O(3) quantum rotors on the honeycomb lattice with second neighbours

Each site of the infinite honeycomb lattice with second neighbours (short bonds to first and long bonds to second neighbours) has a unit vector n with 3 components, whose squared angular momentum L² has levels l(l + 1). A site has 3 short bonds and 6 long bonds.
H = ½ Σ L_i² − ½ Σ_short n_i·n_j − 0.05 Σ_long n_i·n_j.
Bound the ground-state energy per site, e.

Bounds are rounded outwards (lower ones down, upper ones up). Gaps come from the printed bounds.

Write the coupling as −0.9n·γn, where the matrix γ has 5/18 on short bonds and 1/36 on long bonds. Then −1 ≤ γ ≤ 1, and dropping L² gives e ≥ −0.9. Next give each bond the share |γ_ij| of its ends' kinetic energy. Its ground state is rotation invariant, and there it is |γ_ij| times the pendulum L² − 1.8 cos θ, with cos θ = n_i·n_j, which is tridiagonal on the zonal harmonics C_l, since cos θ C_l = ((l + 1)C_(l+1) + l C_(l−1))/(2l + 1). Its off-diagonal entries are negative, so putting any positive numbers in place of the C_l bounds it by the least ratio of a row's value to its C_l. Successive ratios C_l/C_(l−1) = 0.258, 0.113, 0.0675, 1, 1, … give at least −0.4644. The shares add up to ½ per site, so e ≥ −0.233.

Completing a square gives L_i² ≥ div F_i − F_i² for any tangent field F_i. For a matrix B = b(γ), let F_i be the part of (Bn)_i tangent to the sphere, and s = n_i·(Bn)_i. Then L_i² ≥ 2(B_ii − s) + s² − (Bn)_i², and s² − 2s ≥ −1. What is left of H is a quadratic form in unit vectors, which its extreme eigenvalue bounds, so
e ≥ tr b − 1/2 − ½ max(b² + 1.8γ),
with the trace taken per site and the maximum over −1 ≤ γ ≤ 1. Closed walks, with steps u = 5/18 and v = 1/36, give tr γ² = 3u² + 6v² = 17/72, tr γ³ = 18u²v + 12v³ = 151/3888, tr γ⁴ = 15u⁴ + 180u²v² + 90v⁴ ≈ 0.100, tr γ⁵ = 240u⁴v + 1260u²v³ + 360v⁵ ≈ 0.0418 and tr γ⁶ = 93u⁶ + 3240u⁴v² + 9450u²v⁴ + 2040v⁶ ≈ 0.0580, while tr γ = 0.
b = 1.339 − 0.672γ has tr b = 1.339 and b² + 1.8γ = 1.792921 + 0.000384γ + 0.451584γ² ≤ 2.2449, so e ≥ −0.284.
b = 1.391 − 0.714γ − 0.278γ² has tr b ≈ 1.32536 and b² + 1.8γ = 1.934881 − 0.186348γ − 0.2636γ² + 0.396984γ³ + 0.077284γ⁴ ≤ 1.9593, so e ≥ −0.155.
b = 1.383 − 0.66γ − 0.251γ² − 0.135γ³ has tr b ≈ 1.31849 and b² + 1.8γ = 1.912689 − 0.02556γ − 0.258666γ² − 0.04209γ³ + 0.241201γ⁴ + 0.06777γ⁵ + 0.018225γ⁶ ≤ 1.9136, so e ≥ −0.139.
The spherical model's b = √(1.8 − 1.8γ) has tr b ≥ 1.2857 by Gauss quadrature, so e ≥ −0.115, which is the spin-wave energy less 1/2.

From above, independent rotors with |ψ|² = exp(κ cos θ) have ⟨cos θ⟩ = m(κ) = coth κ − 1/κ and energy ¼κm − 0.9m². At κ = 1.2, m = 0.3662 and e ≤ −0.010. Let h = 1.8γn. The Jastrow state |ψ|² = exp(½β Σ n·h) has, by parts, the energy (¼β − ½)⟨n·h⟩. Take β = 0.86. Given the neighbours, n·h has the mean |h|m(β|h|). As m(x)/x falls, |h| ≤ 1.8, and ⟨h²⟩ ≥ 0.765 by Griffiths' inequality, ⟨n·h⟩ ≥ 0.425m(1.548) ≥ 0.1907, and e ≤ −0.054. Let |ψ|² be the distribution of the directions of Gaussian vectors, each component with covariance R = (1.8 + 0.33 − 1.8γ)^(−1/2). Their correlation ρ ≥ 0.1555 and 0.05531 across bonds gives ⟨n_i·n_j⟩ = (8/(3π))ρ ₂F₁(½, ½; 5/2; ρ²) ≥ 0.1323 and 0.04696. The kinetic energy is ⅛ of the Fisher information under rotations, which forgetting the lengths can't raise. So it is at most ¾(R_ii (R⁻¹)_ii − 1) ≤ 0.05606, and e ≤ 0.05606 − 3/4 × 0.1323 − 0.15 × 0.04696 ≤ −0.050.

The table collects the lower bounds, by the degree of b. Gaps to −0.054 are relative to the best trial state's |e|, 0.054.
method | e ≥ | gap | seconds
single bonds | −0.233 | 331% | –
degree 1 | −0.284 | 426% | 0.003
degree 2 | −0.155 | 187% | 0.007
degree 3 | −0.139 | 157% | 0.006
degree 5 | −0.121 | 124% | 0.01
degree 8 | −0.117 | 117% | 0.05
square root | −0.115 | 113% | 0.1
So −0.115 ≤ e ≤ −0.054. Second-order perturbation theory gives −(3/2 × 1/4 + 3 × 0.0025)/6 ≈ −0.064, which isn't excluded. Spin waves give −0.9 + 1.286 ≈ 0.39, above a trial state.

With N components, the coupling scaled as N(N − 1), and the better lower bound's gap relative to the size of the upper bound:
N | factor | e ≥ (bonds) | e ≥ (square root) | e ≤ | state | gap
2 | 1/3 | −0.0792 | −0.0539 | −0.0184 | Jastrow | 193%
5 | 10/3 | −0.757 | −0.305 | −0.191 | Gaussian | 60%
9 | 12 | −2.679 | −0.970 | −0.756 | Gaussian | 28%
16 | 40 | −8.84 | −3.05 | −2.65 | Gaussian | 15%
32 | 496/3 | −36.31 | −12.12 | −11.31 | Gaussian | 7.2%